Extending a lower bound as orbitals are added: 4 electrons in 5 orbitals of the molecule [BeH][Na] with its Be–H bond stretched to 1.55 Å

The molecule BeHNa (SMILES [BeH][Na]), with its Be–H bond stretched from 1.35 to 1.55 Å. Bond lengths in Å: Be–Na 2.41. We keep 4 electrons in 5 localized RHF/6-31G orbitals, and freeze the other 12. Filled in the mean field: 1 = σ(Be–Na), 2 = σ(Be–H). Empty: 3 = σ*(Be–H), 4 = σ*(Be–Na), 5 = p(Be).

Let a_p and b_p remove an up and a down electron from orbital p, and E_pq = a_p†a_q + b_p†b_q. Then H = Σ h_pq E_pq + ½ Σ (pq|rs) (E_pq E_rs − δ_qr E_ps) is defined by these rounded integrals, with h_pq = h_qp and (pq|rs) = (qp|rs) = (rs|pq). Any others are set to zero. That can drop small repulsion integrals, apart from their mean field, which we add to h. With that and the rounding, this H is only a model of the active space. Energies are in millihartree.
h11 = −1028, h22 = −1335, h33 = −828, h44 = −679, h55 = −993, h12 = −59, h13 = −33, h14 = −176, h23 = 22, h24 = 2, h34 = −25
(11|11) = 332, (11|22) = 217, (11|33) = 250, (11|44) = 267, (11|55) = 302, (22|22) = 524, (22|33) = 483, (22|44) = 190, (22|55) = 308, (33|33) = 482, (33|44) = 214, (33|55) = 327, (44|44) = 231, (44|55) = 249, (55|55) = 379
(12|12) = 4, (13|13) = 18, (14|14) = 58, (15|15) = 45, (23|23) = 123, (24|24) = 2, (25|25) = 23, (34|34) = 6, (35|35) = 28, (45|45) = 16
(11|13) = −27, (11|14) = 73, (11|23) = 39, (11|24) = 3, (11|34) = −12, (22|12) = 10, (22|13) = 35, (22|14) = 51, (22|23) = −93, (22|24) = −6, (22|34) = −6, (33|12) = 9, (33|13) = 27, (33|14) = 65, (33|23) = −79, (33|24) = −2, (33|34) = −8, (44|13) = −17, (44|14) = 51, (44|23) = 29, (44|24) = 3, (44|34) = −9, (55|12) = 16, (55|13) = 10, (55|14) = 84, (55|23) = 45, (55|24) = 3, (55|34) = −5
(12|13) = 7, (12|14) = 4, (12|23) = 10, (12|34) = 2, (13|14) = −5, (13|23) = −6, (13|34) = 5, (14|23) = 17, (14|24) = −2, (14|34) = −11, (15|25) = 19, (15|35) = 21, (15|45) = 23, (23|24) = 3, (23|34) = 3, (24|34) = 2, (25|35) = 23, (25|45) = 8, (35|45) = 10

We have numbered the empty orbitals roughly in order of falling occupation, from a preliminary diagonalization of the whole active space. We begin with orbitals 1 to 4, dropping every term of H that has another, and then bring back orbital 5. H, E₀, the operators and the sums over orbitals always refer to the orbitals kept so far.

E₀ is the lowest energy of this finite-basis H for 4 electrons with total spin 0. ⟨H⟩ is linear in the moments γ_pq = ⟨E_pq⟩ and Γ(pq|rs) = ⟨E_pq E_rs⟩ − δ_qr γ_ps, the spin-free one- and two-electron reduced density matrices (RDMs). As H is real, we can take the state to be real, with γ_pq = γ_qp and Γ(pq|rs) = Γ(rs|pq) = Γ(qp|sr). Minimizing ⟨H⟩ over all values of the moments that meet a chosen set of necessary conditions is a semidefinite program, and gives a lower bound (the variational 2-RDM method, or bootstrap).

Our operators are the excitations E_pq, the triplet excitations M_pq = √6 b_p†a_q, the singlet pairs S_pq = b_q a_p + b_p a_q, the triplet pairs T_pq = √6 a_q a_p, the hole pairs S† and T†, and c_p = √2 a_p and c†. The square roots only clear fractions. Averaging a state over all directions of its spin leaves γ and Γ unchanged, so we always do so, for trial states too. Then γ and Γ determine the averages of our operators' products. Normal ordering gives
⟨M_pq†M_rs⟩ = 3δ_pr γ_qs − Γ(qp|rs) − 2Γ(qs|rp)
⟨S_pq†S_rs⟩ = Γ(pr|qs) + Γ(ps|qr)
For holes, add 2δ_pq w_rs + 2δ_rs w_pq − δ_ps w_rq − δ_rq w_ps to each Γ(pq|rs), where w = δ − γ.

The N-representability conditions that we impose are:
- Sum rules, two for the number of electrons and one for the total spin: Σ γ_pp = 4, Σ_r Γ(pq|rr) = 3γ_pq and Σ_r Γ(pr|rq) = 0.
- Box bounds: 0 ≤ γ_pp ≤ 2, 0 ≤ Γ(pp|qq) ≤ 4, and any other γ is within ±1 and Γ within ±2.
- ⟨A†A⟩ ≥ 0 for each single operator A above.
- The square O†O has ⟨O†O⟩ ≥ 0 for every real combination O of the operators in a chosen basis, so that their moment matrix ⟨A†B⟩ is positive semidefinite. It has a block for each type of operator, and the constant 1 counts as type E. Complete blocks give the P (S, T), Q (S†, T†) and G (E, M) conditions.

This H is small enough to diagonalize, so we do that first. To make a trial state, we take the main kets of the exact lowest state, and optimize and round their amplitudes. This trial state, which we don't normalize, gives an upper bound. In its kets, pq creates the singlet pair a_p†b_q† + a_q†b_p†, and pp creates a_p†b_p†.
ψ = 500|11 22⟩ − 58|22 44⟩ − 57|11 33⟩ − 7|14 23⟩ + 7|33 44⟩ − 6|12 44⟩ − 6|22 33⟩ + 5|11 24⟩ − 5|11 34⟩ − 4|12 33⟩ − 4|14 22⟩ + 2|11 23⟩ + 2|13 44⟩
Its energy is U ≈ −3032.147, and its correlation energy, counted from its first ket, is 22. The orbitals hold 1.97, 1.97, 0.03 and 0.03 electrons. By the gap we mean U minus the lower bound, and by a gain or loss a rise or fall of the lower bound. We also solve with complete blocks beforehand, and use that bound and E₀ to judge our progress and decide when to stop.

We start with the operators that act only within orbitals {2, 3}:
Block E: 1, E22, E23, E32, E33
Block M: M22, M23, M32, M33
Block S: S22, S23, S33
Block S†: S22†, S23†, S33†
Block T: T23
Block T†: T23†
Block c: c2, c3
Block c†: c2†, c3†
The bound is then −4678.

At each step we look for single operators or small groups that would rule out the current minimizer, and shortlist them, mainly by cheap estimates that use ψ. We try each candidate by solving again, and keep the one that raises the bound most per operator. Those that we show or work through are picked afterwards: the winner, and a sample that favours large gains and violations. Choices are made before rounding, and ties or very near ties are broken arbitrarily. Gains, losses and computed bounds follow from the rounded gaps, so a very small gain or loss shows as zero. Moments, matrix entries, weights and other diagnostics are each rounded from unrounded values, so they can disagree in the last digits, or show as zero when small. Numbers are computed in floating point unless they are called proved. Proved bounds are rounded outwards, and the windows between them come from the printed numbers, as do percentages. By the minimizer we mean the optimal moments, taken near their analytic centre if they aren't unique.

The dual solution is a certificate: it writes ⟨H⟩ as the bound plus nonnegative terms, such as weighted squares. A term's slack is its value in ψ, so the slacks add up to the gap and show where the bound, or ψ, falls short. In a tight certificate, an operator's square can therefore have a large weight only if the operator nearly annihilates ψ. A certificate's split into squares isn't unique, so squares that we quote in different places can come from different splits. In tables, O combines the new operators, and perhaps some already in the basis, so that its square has a negative average at the minimizer.

Step 1. The gap is 1646. We try 51 candidates, and show 10.
Terms with most slack, taking at most one from each block: 72(2 − Γ(11|13)) has 144; 56(2 − Γ(13|44)) has 112.
The off-diagonal moments that lower the minimizer's energy most, relative to ψ, are Γ(11|14) = −2 (−0.02 in ψ; coefficient 146 in ⟨H⟩, counting every term with this moment), Γ(14|33) = −2 (0.00 in ψ; coefficient 130 in ⟨H⟩) and Γ(11|23) = −2 (0.01 in ψ; coefficient 78 in ⟨H⟩).
add | O | ⟨O†O⟩ | in ψ | gain
E11 | E23 + 0.8 E11 − 0.6 E22 | −3.0 | 0.24 | 40
E12, E44 | E12 + E23 − E44 | −12 | 0.1 | 298
E13 | E13 − E23 | −4.0 | 0.03 | 462
E31 | E23 − E31 + 0.8 E32 | −5.9 | 2.8 | 391
M13 | M13 − M22 | −12 | <0.1 | 331
M21 | M21 − M22 | −18 | 0.1 | 343
M31 | M22 − M31 + M33 | −18 | 5.8 | 327
M34 | M33 − M34 | −18 | 0.1 | 34
S12 | S23 + 0.8 S12 | −5.1 | 1.2 | 197
S12† | S12† + S22† | −12 | <0.1 | 234
We keep E13, which moves an electron from σ*(Be–H) to σ(Be–Na). Since E13 takes an electron from the nearly empty σ*(Be–H), it nearly annihilates ψ, and its square averages to only 0.0012 there. The new certificate has E13 in the square of E13 + 0.25 E33 − 0.03 E32 − 0.4 + …, with weight 212, and its cross terms with E13 supply all of the coefficient −12 of Γ(13|23) in ⟨H⟩.

Step 2. The gap is 1184. We try 50 candidates.
Off the diagonal, the energy is lowered most by Γ(11|14) = −2 (−0.02 in ψ; coefficient 146 in ⟨H⟩), Γ(14|33) = −2 (0.00 in ψ; coefficient 130 in ⟨H⟩), Γ(11|23) = −2 (0.01 in ψ; coefficient 78 in ⟨H⟩) and γ12 = 1 (0.00 in ψ; coefficient −118 in ⟨H⟩).
As a check, we then solve for each operator not yet in block E, with these gains: E11 → 42; E12 → 260; E14 → 203; E21 → 265; E24 → 67; E31 → 38; E34 → 137; E41 → 151; E42 → 38; E43 → 128; E44 → 42.
And for each not yet in block M: M11 → 30; M12 → 99; M13 → 88; M14 → 42; M21 → 157; M24 → 45; M31 → 77; M34 → 34; M41 → 30; M42 → 51; M43 → 35; M44 → 30.
And for each not yet in block S: S11 → 68; S12 → 82; S13 → 45; S14 → 20; S24 → 52; S34 → 22; S44 → 24.
And for each not yet in block S†: S11† → 69; S12† → 114; S13† → 40; S14† → 19; S24† → 45; S34† → 20; S44† → 13.
And for each not yet in block T: T12 → 25; T13 → 6; T14 → 0; T24 → 18; T34 → 0.
The best of these is also the best of our candidates. We keep E21, which moves an electron from σ(Be–Na) to σ(Be–H). Since E21 puts an electron into the nearly full σ(Be–H), it nearly annihilates ψ, and its square averages to only 0.027 there. The new certificate has E21 in the square of E21 + 0.11 E23 + 0.05 E22 − 0.34 + …, with weight 188, and its cross terms with E21 supply −106 of the coefficient −118 of γ12 in ⟨H⟩.

Steps 3 to 13, showing only what we keep:
step | gap | add | O | ⟨O†O⟩ | in ψ | gain
3 | 919 | E14 | E13 − E14 | −6.0 | 0.03 | 222
4 | 697 | E43 | E13 + E43 | −3.9 | 0.03 | 190
5 | 507 | E11 | E11 + 0.9 E13 + 0.9 E14 − 0.6 E22 | −6.5 | 0.70 | 140
6 | 367 | E41 | E13 − E14 − E41 | −6.0 | 1.5 | 126
7 | 241.2 | E24 | E24 + 0.7 E11 − 0.7 E22 | −5.6 | 0.05 | 117.3
8 | 123.9 | E31 | E13 + E21 + E31 | −6.1 | 1.9 | 74.0
9 | 49.9 | E34 | E34 + E43 | −3.9 | 0.06 | 23.8
10 | 26.14 | E12 | E12 + E21 | −3.9 | 0.06 | 11.00
11 | 15.14 | E42 | E24 + 0.6 E42 | −1.7 | 0.70 | 5.15
12 | 9.99 | S11†, S44† | S11† + 0.2 S44† | −0.20 | 0.028 | 7.01
13 | 2.982 | S24† | S22† − 0.9 S24† + 0.1 S33† | −0.074 | 0.024 | 0.421

With 14 operators added, the gap is 2.561. We stop here to keep the program small. We try removing each operator in turn, and drop 9 that add little. We keep these, with a gap of 2.561:
Block E: all but E44
Block M: M22, M23, M32, M33
Block S†: all but S12†, S13†, S14† and S34†

The sum-of-squares certificate for the conditions that we chose, rounded to rational numbers and verified in exact arithmetic, proves E₀ ≥ −3034.709.

With the trial state, we have proved −3034.709 ≤ E₀ ≤ −3032.147, a window of 2.562, or 12% of ψ's correlation energy. Our earlier diagonalization gave E₀ ≈ −3032.201, so the lower bound is off by 2.508 and the upper by 0.054.

Now bring back orbital 5, p(Be). That can lower E₀, so the last lower bound need not hold.

As before, we first diagonalize H, solve with complete blocks, and make a trial state:
ψ = 200|11 22⟩ − 23|11 33⟩ − 22|22 44⟩ − 18|22 55⟩ + 8|12 55⟩ − 4|11 55⟩ − 3|14 23⟩ + 3|33 44⟩ + 2|11 24⟩ − 2|11 34⟩ − 2|12 33⟩ − 2|12 44⟩ − 2|13 55⟩ − 2|22 33⟩ + 2|33 55⟩
Its energy is U ≈ −3037.621, and its correlation energy, counted from its first ket, is 28. The orbitals hold 1.96, 1.97, 0.03, 0.03 and 0.02 electrons, each rounded separately.

With the basis that we have, the bound is −4216.

No operator in the basis acts on the new orbital yet. So for as long as box bounds account for over 30% of the gap, we try whole classes of operators that do, and keep the class that gains most per operator if it closes at least a fifth of the gap. The gap is 1178.
Terms with most slack: 69(2 + Γ(15|54)) has 139; 54(2 + Γ(13|55)) has 108; 46(2 + Γ(25|35)) has 92.
Off the diagonal, the energy is lowered most by Γ(14|55) = −2 (0.00 in ψ; coefficient 168 in ⟨H⟩), Γ(23|55) = −2 (0.00 in ψ; coefficient 90 in ⟨H⟩), Γ(15|54) = −2 (0.00 in ψ; coefficient 46 in ⟨H⟩) and Γ(25|35) = −2 (0.00 in ψ; coefficient 46 in ⟨H⟩).
add | gain
E15, E25, E35, E45 | 290
E15, E25, E35, E45, E51, E52, E53, E54, E55 | 1159
E51, E52, E53, E54 | 165
M15, M25, M35, M45 | 366
M15, M25, M35, M45, M51, M52, M53, M54, M55 | 1077
M51, M52, M53, M54 | 311
S15, S25, S35, S45, S55 | 534
S15†, S25†, S35†, S45†, S55† | 775
T15, T25, T35, T45 | 128
T15†, T25†, T35†, T45† | 66
We keep S15†, S25†, S35†, S45† and S55†.

The gap is 403.
Off the diagonal, the energy is lowered most by Γ(15|45) = −2 (0.00 in ψ; coefficient 46 in ⟨H⟩), Γ(15|35) = −2 (0.00 in ψ; coefficient 42 in ⟨H⟩), Γ(15|25) = −2 (−0.08 in ψ; coefficient 38 in ⟨H⟩) and Γ(14|55) = −0.35 (0.00 in ψ; coefficient 168 in ⟨H⟩).
add | gain
E15, E25, E35, E45 | 9
E15, E25, E35, E45, E51, E52, E53, E54, E55 | 391
E51, E52, E53, E54 | 1
M15, M25, M35, M45 | 44
M15, M25, M35, M45, M51, M52, M53, M54, M55 | 376
M51, M52, M53, M54 | 1
S15, S25, S35, S45, S55 | 52
T15, T25, T35, T45 | 8
T15†, T25†, T35†, T45† | 1
We keep E15, E25, E35, E45, E51, E52, E53, E54 and E55.

If a square averages to −v at the minimizer, forcing it up to zero should raise the bound by about kv²/2, where k is its stiffness. A new operator often gains more than that, since it allows other squares too. One extra solve gives the stiffness of every square: 1/k = gᵀ(∇²Φ)⁻¹g, where g is the gradient of that average with respect to the independent moments, and Φ = −μ Σ log det is the interior-point solver's barrier, summed over the blocks and scalar inequalities, at the central path's point with μ = gap/200. These estimates can be a poor guide, so we leave them out at steps where box bounds account for much of the gap.

Step 1. The gap is 11.78. We try 23 candidates, and show 10.
Slack in each block or other part of the certificate, leaving out any that rounds to zero: single operators 0.5, E 9.6, M 0.2, S† 1.5.
Terms with most slack: the square of E15 + 0.6 E25 + 0.47 E35 + 0.3 E53 + … with weight 70 has 2.8; the square of S11† + 0.55 S22† + 0.26 S24† + 0.18 S23† + … with weight 33 has 1.2.
(a) The minimizer has Γ(15|25) = −0.24 (−0.08 in ψ; coefficient 38 in ⟨H⟩) and Γ(11|22) = 3.81 (3.85 in ψ). For A = S12†, B = S22† and C = S55†,
⟨A†A⟩ = 2 − γ11 − γ22 + Γ(11|22) + Γ(12|21) = 0.04
⟨A†B⟩ = −2γ12 + 2Γ(12|22) = −0.054, ⟨B†B⟩ = 4 − 4γ22 + 2Γ(22|22) = 0.09
⟨A†C⟩ = 2Γ(15|25) = −0.48, ⟨B†C⟩ = 2Γ(25|25) = −0.20, ⟨C†C⟩ = 4 − 4γ55 + 2Γ(55|55) = 3.80
So O = A + 0.6B + 0.2C has ⟨O†O⟩ = −0.080, against 0.10 in ψ.
Adding S12† would give the enlarged matrix the lowest eigenvalue −0.10, whose eigenvector's square has stiffness 160, which suggests a gain of 0.80. It gains 1.02.
(b) The minimizer has γ11 = 1.918 (1.96 in ψ), Γ(12|22) = −0.021 (−0.005 in ψ; coefficient 20 in ⟨H⟩), γ12 = 0.006 (−0.004 in ψ; coefficient −118 in ⟨H⟩), γ22 = 1.951, Γ(11|22) = 3.809, Γ(12|21) = −1.90 and Γ(22|22) = 1.945. For O = M22 − 0.9 M21,
⟨O†O⟩ = [3γ22 − 3Γ(22|22)] + 0.81[3γ11 − 2Γ(11|22) − Γ(12|21)] − 1.8[3γ12 − 3Γ(12|22)] = 0.018 + 0.029 − 0.146 = −0.099, against 0.078 in ψ.
Adding M21 would give eigenvalue −0.058 and stiffness 130, so we expect 0.22. It gains 0.30.
(c) The minimizer has Γ(15|25) = −0.24 (−0.08 in ψ; coefficient 38 in ⟨H⟩) and Γ(12|55) = 0.010 (−0.017 in ψ; coefficient 32 in ⟨H⟩). For A = M25, B = M15 and C = M51,
⟨A†A⟩ = 3γ55 − 2Γ(22|55) − Γ(25|52) = 0.06
⟨A†B⟩ = −2Γ(12|55) − Γ(15|52) = −0.06, ⟨B†B⟩ = 3γ55 − 2Γ(11|55) − Γ(15|51) = 0.12
⟨A†C⟩ = −3Γ(15|25) = 0.72, ⟨B†C⟩ = −3Γ(15|15) = 0.67, ⟨C†C⟩ = 3γ11 − 2Γ(11|55) − Γ(15|51) = 5.72
So O = A + 0.8B − 0.2C has ⟨O†O⟩ = −0.23, against 0.064 in ψ.
Adding M15, M25 and M51 would give eigenvalue −0.14 and stiffness 72, so we expect 0.71. They gain 0.82, though none of them helps alone.
Gains from other candidates: M12 → 0.34; M12 and M21 → 0.56; M13 → 0.01; S11, S44 and S55 → 0.89; S12 and S55 → 0.60; S13† → 0.50; S14† → 0.03.
We keep S12†, which puts a singlet pair into σ(Be–Na) and σ(Be–H). The new certificate has S12† in the square of S22† + 0.97 S12† − 0.85 S23† + 0.23 S55† + …, with weight 7.8, and its cross terms with S12† supply 6.9 of the coefficient 38 of Γ(15|25) in ⟨H⟩.

Step 2. The gap is 10.76. We try 22 candidates, and show 7.
(a) The minimizer has Γ(45|45) = −0.06 (0.02 in ψ; coefficient 16 in ⟨H⟩) and Γ(44|55) = 0.05 (0.00 in ψ). For A = M45 and B = M54,
⟨A†A⟩ = 3γ55 − 2Γ(44|55) − Γ(45|54) = 0.02
⟨A†B⟩ = −3Γ(45|45) = 0.19, ⟨B†B⟩ = 3γ44 − 2Γ(44|55) − Γ(45|54) = 0.01
So O = A − B has ⟨O†O⟩ = −0.35, against 0.25 in ψ.
Adding M45 and M54 would give eigenvalue −0.18 and stiffness 12, so we expect 0.19. They gain 0.29, though neither helps alone.
(b) The minimizer has Γ(45|45) = −0.06 (0.02 in ψ; coefficient 16 in ⟨H⟩), Γ(11|11) = 1.91, Γ(14|14) = −0.28, Γ(15|15) = −0.21, Γ(44|44) = 0.00 and Γ(55|55) = 0.00. For O = S44 + 0.9 S55 + 0.2 S11,
⟨O†O⟩ = 2Γ(44|44) + 1.62Γ(55|55) + 0.08Γ(11|11) + 3.6Γ(45|45) + 0.8Γ(14|14) + 0.72Γ(15|15) = 0.00 + 0.00 + 0.15 − 0.22 − 0.22 − 0.15 = −0.44, against 0.008 in ψ.
Adding S11, S44 and S55 would give eigenvalue −0.24 and stiffness 28, so we expect 0.81. They gain 1.04.
(c) The minimizer has Γ(23|23) = −0.27 (−0.23 in ψ; coefficient 123 in ⟨H⟩) and Γ(13|23) = 0.07 (0.02 in ψ; coefficient −12 in ⟨H⟩). For A = M23, B = M13 and C = M32,
⟨A†A⟩ = 3γ33 − 2Γ(22|33) − Γ(23|32) = 0.113
⟨A†B⟩ = −2Γ(12|33) − Γ(13|32) = 0.023, ⟨B†B⟩ = 3γ33 − 2Γ(11|33) − Γ(13|31) = 0.11
⟨A†C⟩ = −3Γ(23|23) = 0.80, ⟨B†C⟩ = −3Γ(13|23) = −0.22, ⟨C†C⟩ = 3γ22 − 2Γ(22|33) − Γ(23|32) = 5.85
So O = A − 0.5B − 0.15C has ⟨O†O⟩ = −0.024, against 0.0077 in ψ.
Adding M13 would give eigenvalue −0.032 and stiffness 600, so we expect 0.31. It gains 0.81.
Gains from other candidates: M11 and M13 → 1.11; M12 and M21 → 0.90; M21 → 0.17; S13† → 0.29.
We keep M13, which moves an electron from σ*(Be–H) to σ(Be–Na) and flips its spin. The new certificate has M13 in the square of M23 + 0.42 M22 + 0.42 M33 − 0.25 M13 − 0.14 M32, with weight 41, and its cross terms with M13 supply −8.9 of the coefficient −12 of Γ(13|23) in ⟨H⟩.

Step 3. The gap is 9.95. We try 22 candidates, and show 9.
(a) The minimizer has γ11 = 1.922 (1.956 in ψ), Γ(12|12) = 0.029 (0.006 in ψ; coefficient 4 in ⟨H⟩), γ12 = −0.002, γ22 = 1.953, Γ(11|11) = 1.917, Γ(11|12) = 0.005, Γ(11|22) = 3.825 and Γ(12|21) = −1.901. For O = M21 + 0.6 M12 + 0.5 M11,
⟨O†O⟩ = [3γ11 − 2Γ(11|22) − Γ(12|21)] + 0.36[3γ22 − 2Γ(11|22) − Γ(12|21)] + 0.25[3γ11 − 3Γ(11|11)] − 3.6Γ(12|12) − 3Γ(11|12) + 0.6[3γ12 − 3Γ(11|12)] = 0.017 + 0.040 + 0.004 − 0.104 − 0.015 − 0.013 = −0.071, against 0.10 in ψ.
Adding M11, M12 and M21 would give eigenvalue −0.066 and stiffness 250, so we expect 0.54. They gain 1.14, and separately they gain 0.30, 0.09 and 0.10.
(b) The minimizer has Γ(45|45) = −0.06 (0.02 in ψ; coefficient 16 in ⟨H⟩), Γ(14|14) = −0.27, Γ(15|15) = −0.22, Γ(44|44) = 0.01 and Γ(55|55) = 0.01. For O = S44 + 0.9 S55 + 0.2 S11,
⟨O†O⟩ = 2Γ(44|44) + 1.62Γ(55|55) + 0.08Γ(11|11) + 3.6Γ(45|45) + 0.8Γ(14|14) + 0.72Γ(15|15) = 0.02 + 0.02 + 0.15 − 0.22 − 0.22 − 0.16 = −0.41, against 0.008 in ψ.
Adding S11, S44 and S55 would give eigenvalue −0.21 and stiffness 27, so we expect 0.60. They gain 0.82.
(c) The minimizer has γ11 = 1.922 (1.956 in ψ) and Γ(12|21) = −1.901 (−1.921 in ψ; coefficient 4 in ⟨H⟩). For A = M11 and B = M22,
⟨A†A⟩ = 3γ11 − 3Γ(11|11) = 0.014
⟨A†B⟩ = −Γ(11|22) − 2Γ(12|21) = −0.024, ⟨B†B⟩ = 3γ22 − 3Γ(22|22) = 0.014
So O = A + B has ⟨O†O⟩ = −0.020, against 0.0064 in ψ.
Adding M11 would give eigenvalue −0.032 and stiffness 260, so we expect 0.13. It gains 0.30.
Gains from other candidates: M12 and M21 → 0.53; M21 → 0.10; M31 → 0.16; M35, M45 and M54 → 0.22; S13† → 0.16; T23 and T24 → 0.56.
We keep M11, M12 and M21.

Step 4. The gap is 8.81. We try 36 candidates, and show 4.
Off the diagonal, the energy is lowered most by Γ(23|23) = −0.261 (−0.226 in ψ; coefficient 123 in ⟨H⟩), Γ(14|14) = −0.28 (−0.21 in ψ; coefficient 58 in ⟨H⟩), Γ(22|23) = 0.015 (0.000 in ψ; coefficient −186 in ⟨H⟩) and γ14 = 0.008 (0.000 in ψ; coefficient −352 in ⟨H⟩).
Gains from some candidates: S11, S33 and S44 → 0.36; S11, S44 and S55 → 0.40; T12, T13 and T14 → 0.27; T13, T14, T23 and T24 → 0.93.
A larger group can help where its members can't. So when progress is slow, we may also add many of a block's operators at once, and repeatedly drop those that the certificate needs least. Of the groups along the way that are small enough for one step (never over 14) and keep over 15% of the gain that the pruning starts with, we take the one that gains most per operator. Blocks that are hardly violated or lack fewer than four operators are left out. A dash means that the operators added gain too little to be worth pruning, or that pruning left no such group.
block | lowest eigenvalue if complete | missing operators | gain from all | group left by pruning | its gain | per operator
M | −0.10 | 17 | 1.46 | M14, M41 | 0.25 | 0.13
S | −0.21 | 15 | 5.26 | S11, S12, S14, S15, S22, S25, S33, S35, S44, S45, S55 | 3.90 | 0.35
T | −0.025 | 10 | 1.37 | T13, T14, T23, T24 | 0.93 | 0.23
We keep S11, S12, S14, S15, S22, S25, S33, S35, S44, S45 and S55.

With 30 operators added, the gap is 4.91. We stop here to keep the program small. We try removing each operator in turn, and drop S15†, S25†, S35† and S45†, which add little. The gap is then 4.91.

The sum-of-squares certificate for the conditions that we chose, rounded to rational numbers and verified in exact arithmetic, proves E₀ ≥ −3042.54. These are some of its main squares:
weight | operator | slack
242 | E23 − 0.28 E22 − 0.24 E33 + 0.46 + … | 0.25
106 | E14 − 0.23 E22 + 0.2 E24 + 0.54 + … | 0.44
99 | E22 + 0.94 E33 + 0.31 E43 − 1.91 + … | 0.98
64 | S33 + 0.13 S22 + 0.12 S55 + 0.11 S14 + … | 0.17
47 | S55 + 0.19 S14 + 0.14 S44 + 0.12 S11 + … | 0.13
The sum E22 + E33 counts the electrons in σ(Be–H) and σ*(Be–H) together, and that number fluctuates much less than its parts: its variance is 0.0059 in ψ, against 0.059 for E22 alone.
The sum E22 + E33 counts the electrons in σ(Be–H) and σ*(Be–H) together, and that number fluctuates much less than its parts: its variance is 0.0059 in ψ, against 0.054 for E33 alone.
To see why S33 and S22 go together, note that S33|11 33⟩ = S22|11 22⟩. These kets have amplitudes −23 and 200 in ψ, so they cancel in S33 + 0.12 S22. Its square averages to 0.0013 in ψ, against 0.053 for S33 alone.

With the trial state, we have proved −3042.54 ≤ E₀ ≤ −3037.62, a window of 4.92, or 18% of ψ's correlation energy. Our earlier diagonalization gave E₀ ≈ −3037.85, so the lower bound is off by 4.69 and the upper by 0.23.

Here is a summary, with the gaps that complete blocks would leave, alone and with the T1 and T2 conditions (⟨O†O + OO†⟩ ≥ 0 for every cubic O):
orbitals | operators kept | gap | with P, Q and G | with T1 and T2 too
4 | 26 | 2.561 | 0.600 | 0.053
5 | 52 | 4.91 | 2.089 | 0.236